Two-photon Rabi model with a Kerr term: can a converged truncation be trusted?

A doublet (σz = ±1, σ₊ = σ₋† = |↑⟩⟨↓|) couples to an untruncated oscillator a. In units of a's quantum,
H = a†a + 2.5σz + 0.0005a†²a² + 0.52(a² + a†²)(σ₊ + σ₋).
Among the states that H connects to |0,↓⟩ (no quanta), the lowest level seems to settle when a few are kept. Is that plateau the sector's ground energy?

Bounds are rounded outwards (lower ones down, upper ones up). Gaps and percentages come from the printed numbers, and the percentage for the plateau is rounded up.

a²σ₊ annihilates |0,↓⟩, and a†²σ₊ and a†²σ₋ alternately generate |0,↓⟩, |2,↑⟩, |4,↓⟩, |6,↑⟩, |8,↓⟩, …. In this chain d(n) = ⟨n|H|n⟩ and β(n) = ⟨n−1|H|n⟩², counting sites from 0.
|4j,↓⟩: d(2j) = 4j − 2.5 + 0.0005(4j)(4j−1) = 0.008j² + 3.998j − 2.5, β(2j) = 0.2704(4j)(4j−1).
|4j+2,↑⟩: d(2j+1) = (4j+2) + 2.5 + 0.0005(4j+2)(4j+1) = 0.008j² + 4.006j + 4.501, β(2j+1) = 0.2704(4j+2)(4j+1).
Thus d = −2.5, 4.501, 1.506, 8.515, 5.528, 12.545, 9.566, 16.591, … and β = 0, 0.5408, 3.2448, 8.112, 15.1424, 24.336, 35.6928, 49.2128, ….

Cut after sites 1, 2, 3, 4, 6 and 8, the chain gives the upper bounds −2.576412, −2.585923, −2.588298, −2.588929, −2.589213 and −2.589254.

Further along, a flat wave of alternating sign has about this energy:
n | (d(n) + d(n+1))/2 | β(n+1) | β(n+2) | mean d minus both √β
2 | 5.0105 | 8.112 | 15.1424 | −1.73
4 | 9.0365 | 24.336 | 35.6928 | −1.87
10 | 21.2105 | 124.9248 | 149.2608 | −2.18
20 | 41.8205 | 465.6288 | 511.5968 | −2.38
40 | 84.2405 | 1795.9968 | 1885.2288 | −1.56
100 | 221.1005 | 10978.7808 | 11197.8048 | 10.5
200 | 481.2005 | 43589.0208 | 44024.3648 | 62.6
400 | 1121.4005 | 173705.5008 | 174573.4848 | 287

For any weight q > 0, a link can lower the energy by at most qψ(n)² + (β/q)ψ(n−1)², by a completed square. So H ≥ diag R, with R(n) = d(n) − q(n) − β(n+1)/q(n+1) and q(0) = 0. The weights q(2j) = 0.5(4j) and q(2j+1) = 0.52(4j+2) give
R(2j) = 0.008j² + 3.998j − 2.5 − 0.5(4j) − 0.52(4j+1) = 0.008j² − 0.082j − 3.02,
R(2j+1) = 0.008j² + 4.006j + 4.501 − 0.52(4j+2) − 0.5408(4j+3) = 0.008j² − 0.2372j + 1.8386.
So the lowest energy is E ≥ R(10) = −3.23.

Now keep up to 29 sites exact. Positive Schur pivots on those sites prove each lower bound. With S = d(0) − E ≈ 0.0893:
last site kept | lower (pivots) | upper (chain cut there) | gap/S | time
3 | −3.23 (tail) | −2.58 | 7.3 | 4 ms
6 | −3.23 (tail) | −2.58 | 7.3 | 4 ms
11 | −3.23 (tail) | −2.58 | 7.3 | 5 ms
16 | −3.11 (tail) | −2.58 | 5.9 | 5 ms
22 | −2.86 (tail) | −2.58 | 3.1 | 6 ms
28 | −2.5892655254 | −2.5892655243 | 1.2e-8 | 5 ms
(tail): set by the least R further out.

So the plateau is the lowest level, to within 0.02% of S. The last trial state peaks on site 0, |0,↓⟩, with ⟨a†a⟩ ≈ 0.0538 and ⟨σz⟩ ≈ −0.970 (uncertified). The first bound is short by 718% of S.